Extended Bose–Hubbard model on the rectangular lattice at fixed chemical potential: moment bootstrap

Each site of the infinite rectangular lattice holds any number of bosons, n = b†b. A site has 2 horizontal bonds and 2 vertical bonds.
H = −Σ_horizontal (b_i†b_j + h.c.) − 2 Σ_vertical (b_i†b_j + h.c.) + 3 Σ_horizontal n_i n_j + 6 Σ_vertical n_i n_j + 30 Σ n_i(n_i − 1) − 45 Σ n_i.
Bound e, the lowest energy per site over all particle numbers.

Bounds and proved ranges are rounded outwards (lower ends down, upper ends up). Gaps come from the rounded bounds.

For a first lower bound, dropping (b_i − b_j)†(b_i − b_j) ≥ 0 and n_i n_j ≥ 0 from every bond leaves 30n(n − 1) − 51n on each site. For n = 0, 1, 2, … this convex function starts 0, −51, −42, 27, so e ≥ −51.

Trial states give the upper bounds −36 from mean-field theory, which has n = 1; −36.2214 from a product of clusters of 4 sites. A pair gas starts from n = 1 everywhere, with energy −36. Exciting a bond to the normalized first-order correction to its two sites costs Δ = 57 and 54, with matrix element τ = 2 and 4 on horizontal and vertical bonds. Let ψ be the square root of a distribution that excites disjoint bonds with weight y² each, y = 0.034 and 0.073. As ψ ≥ 0 and no off-diagonal element of H is positive, other hops can be dropped, and a bond that is excited with probability w adds at most w(Δ − 2τ/y). The monomer–dimer recursion gives w ≥ 0.001128 and 0.005221. With 1 and 1 bonds per site that adds at most −0.3586, so e ≤ −36.3586.

The bootstrap works with the moments of a large periodic lattice's ground state, which stays a ground state when averaged over the space group, complex conjugation and the global phase. Let 1 be a neighbour of site 0 across a horizontal bond and 2 be a neighbour across a vertical bond, and average over the choices. Then
e = −45⟨n⟩ + 30⟨b†²b²⟩ − 2⟨b₀†b₁⟩ − 4⟨b₀†b₂⟩ + 3⟨n₀n₁⟩ + 6⟨n₀n₂⟩.
Minimizing this under constraints that the ground state obeys gives a lower bound. For any operators O, the matrix ⟨O†O′⟩ is positive (positivity), and ⟨[H, O]⟩ = 0 (stationarity). As no O can lower the energy, the matrix G(O, O′) = ½⟨O†[H, O′] + O′†[H, O]⟩ is positive too (stability). For example,
G(b, b) = 45⟨n⟩ − 60⟨b†²b²⟩ + 2⟨b₀†b₁⟩ + 4⟨b₀†b₂⟩ − 6⟨n₀n₁⟩ − 12⟨n₀n₂⟩
G(b†, b†) = −45 + 93⟨n⟩ + 60⟨b†²b²⟩ − 2⟨b₀†b₁⟩ − 4⟨b₀†b₂⟩ + 6⟨n₀n₁⟩ + 12⟨n₀n₂⟩
G(n, n) = 2⟨b₀†b₁⟩ + 4⟨b₀†b₂⟩
G(b², b²) = 30⟨b†²b²⟩ − 120⟨b†³b³⟩ + 4⟨b₀†²b₀b₁⟩ + 8⟨b₀†²b₀b₂⟩ − 12⟨b₀†²b₁†b₀²b₁⟩ − 24⟨b₀†²b₂†b₀²b₂⟩
G(b†b², b†b²) = −15⟨b†²b²⟩ − 135⟨b†³b³⟩ − 60⟨b†⁴b⁴⟩ + 4⟨b₀†²b₀b₁⟩ + 8⟨b₀†²b₀b₂⟩ − 6⟨b₀†²b₁†b₀²b₁⟩ − 12⟨b₀†²b₂†b₀²b₂⟩ + 2⟨b₀†³b₀²b₁⟩ + 4⟨b₀†³b₀²b₂⟩ − 6⟨b₀†³b₁†b₀³b₁⟩ − 12⟨b₀†³b₂†b₀³b₂⟩
G(b†², b†²) = −60 + 672⟨n⟩ + 690⟨b†²b²⟩ + 120⟨b†³b³⟩ − 8⟨b₀†b₁⟩ − 16⟨b₀†b₂⟩ + 48⟨n₀n₁⟩ + 96⟨n₀n₂⟩ − 4⟨b₀†²b₀b₁⟩ − 8⟨b₀†²b₀b₂⟩ + 12⟨b₀†²b₁†b₀²b₁⟩ + 24⟨b₀†²b₂†b₀²b₂⟩
G(b, b†b²) = −15⟨b†²b²⟩ − 60⟨b†³b³⟩ + 2⟨b₀†²b₀b₁⟩ + 4⟨b₀†²b₀b₂⟩ − 6⟨b₀†²b₁†b₀²b₁⟩ − 12⟨b₀†²b₂†b₀²b₂⟩

The first rung is positivity for the operators 1, b₀², b₀³, and b, b† and n on site 0 and its 4 neighbours. Later rungs add stationarity and stability, which grow with the moments in use, and these groups of operators with their adjoints (not counting any that the first rung has):
hops (8 operators): b_i†b_j, n_j on bonds at site 0
far (40 operators): b within three steps
two-step (28 operators): b_i†b_k for two-step paths that contain site 0
cubics (42 operators): b_i, n_i b_i, n_i b_j, b_i†b_j² on the hops' bonds
pairs (17 operators): b_i², b_i b_j there
quartics (25 operators): b_i†²b_i², b_i†²b_i b_j, n_i n_j there
integers: ⟨O†(n₀ − m)(n₀ − m − 1)O′⟩ is positive, for m = 0…3 and O of degree 2 or less
Each dual certificate is checked in interval arithmetic. Its residual is controlled by a priori bounds ⟨b†ᵏbᵏ⟩ ≤ 1.9, 1.6, 0.63, 0.16, … for k = 1, 2, …, which follow from G(bᵏ, bᵏ) ≥ 0.

Each row keeps the earlier constraints. Where there was a choice, the first column shows the gap that each candidate would leave, and the best was taken. Gaps to −36.3586 are relative to the size of the best trial state's retained hopping energy, which is 0.705.
gap if added | added | moments | largest matrix | e ≥ | gap | seconds (other candidates excluded)
– | first rung | 13 | 6 | −42.0577 | 808% | 0.03
– | stationarity and stability | 35 | 6 | −42.0577 | 808% | 0.02
hops 74%, far 808%, two-step 451%, cubics 75%, pairs 808%, quartics 800%, integers 442% | hops | 133 | 14 | −36.8824 | 74% | 0.08
far 74%, two-step 32%, cubics 29%, pairs 67%, quartics 25%, integers 72% | quartics | 293 | 39 | −36.5355 | 25% | 0.2
far 25%, two-step 16%, cubics 18%, pairs 21%, integers 19% | two-step | 381 | 67 | −36.4689 | 16% | 0.4
far 16%, cubics 11%, pairs 12%, integers 11% | cubics | 855 | 67 | −36.4343 | 11% | 2
far 5.6%, pairs 9.7%, integers 9.3% | far | 1688 | 67 | −36.3979 | 5.6% | 11
pairs 4.2%, integers 3.3% | integers | 1704 | 67 | −36.3822 | 3.3% | 13
– | pairs | 1704 | 67 | −36.3819 | 3.3% | 13
The last rung has 120 stationarity equations. Its gap is 51% without stability, 11% without cubics, 9.3% without far, 6.0% without hops, 5.9% without quartics, 4.8% without two-step, 4.2% without integers, 3.4% without stationarity and still 3.3% without pairs.

Some optimal moments of the first and last rungs follow. They are uncertified, and quantities at an optimum use their unrounded values. Extremizing a moment on the last rung, with the energy held below the best trial state's, proves a range for it. A dash marks a first-rung moment that isn't in e, or a range that wasn't calculated.
moment | first rung | last rung | proved range
⟨n⟩ | 1.0385 | 1.0001 | 0.9972 to 1.0017
⟨b†²b²⟩ | 0.0399 | 0.0155 | 0.0121 to 0.0194
⟨b₀†b₁⟩ | 1.038 | 0.084 | 0.058 to 0.105
⟨b₀†b₂⟩ | 1.038 | 0.158 | –
⟨n₀n₁⟩ | 1.078 | 0.998 | –
⟨b†³b³⟩ | – | 0.0001 | –
At the last optimum, G(b, b†b²)² ≤ G(b, b) G(b†b², b†b²) reads 0.0177² ≤ 27.0 × 0.386. The bounds leave open whether the density is exactly 1. In all, −36.3819 ≤ e ≤ −36.3586.

With stationarity, stability, hops, quartics and two-step added, at other chemical potentials:
coefficient of Σ n | e ≥ | trial state's e | ⟨n⟩
−15 | −8.96 | −7.93 | 0.45 to 0.88
−30 | −21.65 | −21.35 | 0.89 to 1.01
−60 | −51.47 | −51.35 | 0.993 to 1.055
−75 | −68.74 | −67.62 | 1.09 to 1.53